A moment hierarchy for spins 3/2 on a centred wheel with 8 spokes

All 9 sites have spin s = 3/2. H = Σ J Sᵢ·Sⱼ over 16 bonds:
J = 3 on 1–9, 2–9, 3–9, 4–9, 5–9, 6–9, 7–9, 8–9
J = 1 on 1–2, 1–8, 2–3, 3–4, 4–5, 5–6, 6–7, 7–8
It has 262,144 states and 16 site symmetries. Enclose its ground-state energy E₀.

Bounds are rounded outwards (lower ones down, upper ones up). Gaps and percentages come from the printed bounds.

Luttinger–Tisza. As a matrix, J + diag(μ) ⪰ 0 for μ = 2 on {1…8} and 18 on {9}. Then H + ½Σ μSᵢ² is a sum of squares, and E₀ ≥ −½Σ μ s(s+1) = −½(8×2×3.75 + 18×3.75) ≥ −63.750. With s² instead, unentangled states have ⟨H⟩ ≥ −38.250.

Or split H into solvable pieces and their symmetry images, and add up the minima. S(A) sums the spins on the sites A:
  S₉·S(1…8) ≥ −(3/2)×(12 + 1) = −19.5
  0.5 S(1,2,9)² ≥ 0.5×(1/2)×(3/2) = 0.375 [8 images]
Pairs in several pieces get their full J: 3×1 = 3 on 1–9 (and pairs equivalent by symmetry). Subtract the squares' s(s+1) terms, 12×3.75 = 45. So E₀ ≥ −19.5 + 8×0.375 − 45 = −61.5. Luttinger–Tisza's optimum would make S₉·S(1…8) ≈ −22.5, below its minimum.

From above, couple spins of sizes a and b to c (a ⊗ b → c), step by step. In a coupled state Sᵢ acts as gᵢS(A) (projection theorem), with g = 1 at first. Joining A to B adds the energy K times the product S(A)·S(B), where K = Σ J gᵢgⱼ over the bonds between them:
  Align S(1,3,5,7) to 6: g = 1/4.
  Align S(2,4,6,8) to 6: g = 1/4.
  S(1,3,5,7) with S(2,4,6,8), 6 ⊗ 6 → 9: product (90 − 42 − 42)/2 = 3, K = 8×1×(1/4)×(1/4) = 0.5, energy 1.5; g scales by 1/2 and 1/2.
  S(1…8) with S₉, 9 ⊗ 3/2 → 15/2: product (63.75 − 90 − 3.75)/2 = −15, K = 8×3×(1/8) = 3, energy −45.
So E₀ ≤ 1.5 − 45 = −43.5, with S = 15/2.

Matrix-product states of spin 13/2 keeping 10, 30 and 57 multiplets (1 s) certify E₀ ≤ −43.638, −44.015 and −44.025. From below, minimize ⟨H⟩ over moments that obey ⟨O†O⟩ ≥ 0 for O in a growing span of operators, and two commutator conditions that any ground state meets. Quadratics are Sᵢ·Sⱼ, Sᵢ×Sⱼ and the symmetric traceless tensors SᵢᵃSⱼᵇ (also with i = j). Gaps are relative to the best trial energy, −44.025:
  the identity and the 9 spins, which is Luttinger–Tisza with the best μ (5 moments, <0.1 s): E₀ ≥ −63.750, gap 45%
  + quadratics on the 16 bonds (39 moments, <0.1 s): E₀ ≥ −48.332, gap 9.8%
  + quadratics on all 36 pairs (64 moments, 0.1 s): E₀ ≥ −44.596, gap 1.3%
  + ⟨[H, Sᵢ·Sⱼ×Sₖ]⟩ = 0 (64 moments, <0.1 s): E₀ ≥ −44.595, gap 1.3%
  + ⟨[O†, [H, O]]⟩ ≥ 0 (64 moments, 0.2 s): E₀ ≥ −44.522, gap 1.1%
  + Sᵢ(Sⱼ·Sₖ) and Sᵢ·Sⱼ×Sₖ on connected sites (334 moments, 0.6 s): E₀ ≥ −44.094, gap 0.16%
So −4.8994 ≤ E₀/9 ≤ −4.8916. Entanglement gains at least −38.25 + 44.025 = 5.775, and the enclosure's width, 0.069, is 1.2% of that.

The quadratics gain 19.154 in reaching −44.596. That bound falls to −47.789 (17% of the gain lost) without Sᵢ·Sⱼ, falls to −57.451 (67% of the gain lost) without Sᵢ×Sⱼ and falls to −44.605 (under 1% of the gain lost) without the tensors.

Uncertified mean ⟨Sᵢ·Sⱼ⟩ in the last relaxation (trial state in brackets):
  distance 1: −0.41 (−0.44) on 8 pairs like 1–2, −1.70 (−1.69) on 8 pairs like 1–9
  distance 2: 2.15 (2.16) on 8 pairs like 1–3, −0.06 (−0.13) on 8 pairs like 1–4, 2.05 (2.07) on 4 pairs like 1–5
The pieces' gap of 40% arises as the trial state's unrounded correlations give S₉·S(1…8) ≈ −13.5 against −19.5 and 0.5 S(1,2,9)² ≈ 1.8 against 0.375.

With ⟨H⟩ at most the trial energy, quadratics and commutators certify that in any ground state ⟨Sᵢ·Sⱼ⟩, averaged over the 8 pairs like 1–2, is in [−1.18, 0.38], which leaves its sign open. Likewise 32.1 ≤ S(S+1) ≤ 71.3, so the total spin is between 11/2 and 15/2.